The Lipkin–Meshkov–Glick model with 14 fermions: bounds from sums of squares

14 fermions occupy two 14-fold levels a distance 10 apart, in the multiplet of largest quasi-spin. They have the pair-scattering term −(S₊² + S₋²)/2, an exchange term −2 (S_x² + S_y²) and a one-body mixing −4 S_x. On the 15 states of S = 7, with [S_x, S_y] = iS_z,
H = −3 S_x² − S_y² − 4 S_x + 10 S_z.
Bound the lowest eigenvalue E.

Bounds are rounded outwards (lower ones down, upper ones up). Gaps and percentages come from the printed numbers, unless stated otherwise.

A coherent state along the unit vector n has ⟨S_x²⟩ = 45.5 n_x² + 3.5, so ⟨H⟩ = −136.5 n_x² − 45.5 n_y² − 28 n_x + 70 n_z − 14. At n = (√0.9471, 0, −0.23), E ≤ −186.628. At the unrounded minimum the curvatures of ⟨H⟩/S are 30.11 and 41.01, so harmonic fluctuations would lower its −186.6291 by (√41.01 − √30.11)²/4, to −186.8392 (uncertified). With m the projection on the unrounded best n, the states m = 6 and 5 lie 35.6 and 66.6 above m = 7, and |⟨7|H|5⟩| ≈ 4.00. Mixing m ≥ 5 gives E ≤ −186.8695, m ≥ 3 gives E ≤ −186.8735 and m ≥ −1 gives E ≤ −186.8736.

Berezin–Lieb. H is an integral over coherent-state projectors, which resolve the identity, of a function found by S_x → 8 n_x and S_x² → 8·8.5 n_x² − 4. So E is at least that function's minimum on the sphere. The function is −204 n_x² − 68 n_y² − 32 n_x + 80 n_z + 16. Adding 220.32 (n² − 1) and completing squares, E ≥ 16 − 220.32 − 16²/16.32 − 40²/220.32 ≥ −227.269.

Real squares. Adding 3.27 times the Casimir S_x² + S_y² + S_z² = 56 gives H + 183.12 = 0.27 S_x² + 2.27 S_y² + 3.27 S_z² − 4 S_x + 10 S_z. Completing each square, E ≥ −183.12 − 2²/0.27 − 5²/3.27 ≥ −205.581. Equality would need the sharp values S_x ≈ 7.41, S_y = 0 and S_z ≈ −1.53, against ΔS_y ΔS_z ≥ |⟨S_x⟩|/2 ≈ 3.705.

Complex squares are positive too, and bring in the commutators:
A = 0.10612 S_x − 0.0205 iS_y − 0.72235, A†A = 0.0112614544 S_x² + 0.00042025 S_y² − 0.153311564 S_x + 0.00217546 S_z + 0.5217895225,
B = 3.10612 S_z − 2.5553 iS_y + 4.98975, B†B = 6.52955809 S_y² + 9.6479814544 S_z² − 7.937068436 S_x + 30.99752454 S_z + 24.8976050625.
With 3.10612 times the Casimir,
H + 173.94272 = 0.10612 S_x² + 2.10612 S_y² + 3.10612 S_z² − 4 S_x + 10 S_z = A†A/0.10612 + B†B/3.10612 + r S_y² − 0.72235²/0.10612 − 4.98975²/3.10612,
where r = 2.10612 − 0.0205²/0.10612 − 2.5553²/3.10612 ≈ 8.7×10⁻⁷ > 0. So E ≥ −173.94272 − 0.72235²/0.10612 − 4.98975²/3.10612 ≥ −186.8754.

Diagonalization gives E ≤ −186.873626, which is about 0.245 below the best coherent state's −186.6291. Gaps are shares of that 0.245. The ground state's unrounded moments give ⟨A†A/0.10612⟩ ≈ 0.0017, ⟨B†B/3.10612⟩ ≈ 1.7×10⁻⁵ and ⟨r S_y²⟩ ≈ 3.6×10⁻⁶. The harmonic estimate is too high by 14%. The best sums of squares of polynomials of degree d in the spin give these bounds, beside the (uncertified) moments of their dual solutions. Each row has its own certificate, which isn't printed, so d = 1 can beat the rounded squares above.
d | operators | E ≥ | gap | ⟨S_x²⟩ | ⟨S_y²⟩ | ⟨S_z²⟩ | ⟨S_x⟩ | ⟨S_z⟩ | time
1 | 4 | −186.875354 | 0.71% | 46.48 | 4.14 | 5.38 | 6.81 | −1.61 | 20 ms
2 | 9 | −186.873627 | 0.00041% | 46.49 | 4.13 | 5.38 | 6.81 | −1.61 | 50 ms
exact | – | −186.873627 | – | 46.49 | 4.13 | 5.38 | 6.81 | −1.61 | –

For other spins, with the linear terms multiplied by S/7, the energy, that scale and each method's gap are below. The row S = 7 uses the figures above, and the others unrounded ones.
S | E ≤ | scale | Berezin–Lieb | real squares | d = 1 | d = 2
7/2 | −47.810 | 0.127 | 16931% | 7340% | 1196% | 1.4%
7 | −186.873 | 0.245 | 16488% | 7636% | 0.71% | 0.00041%
14 | −738.906 | 0.483 | 16217% | 7774% | 0.60% | ≤0.01%
28 | −2938.580 | 0.960 | 16050% | 7831% | 0.36% | ≤0.01%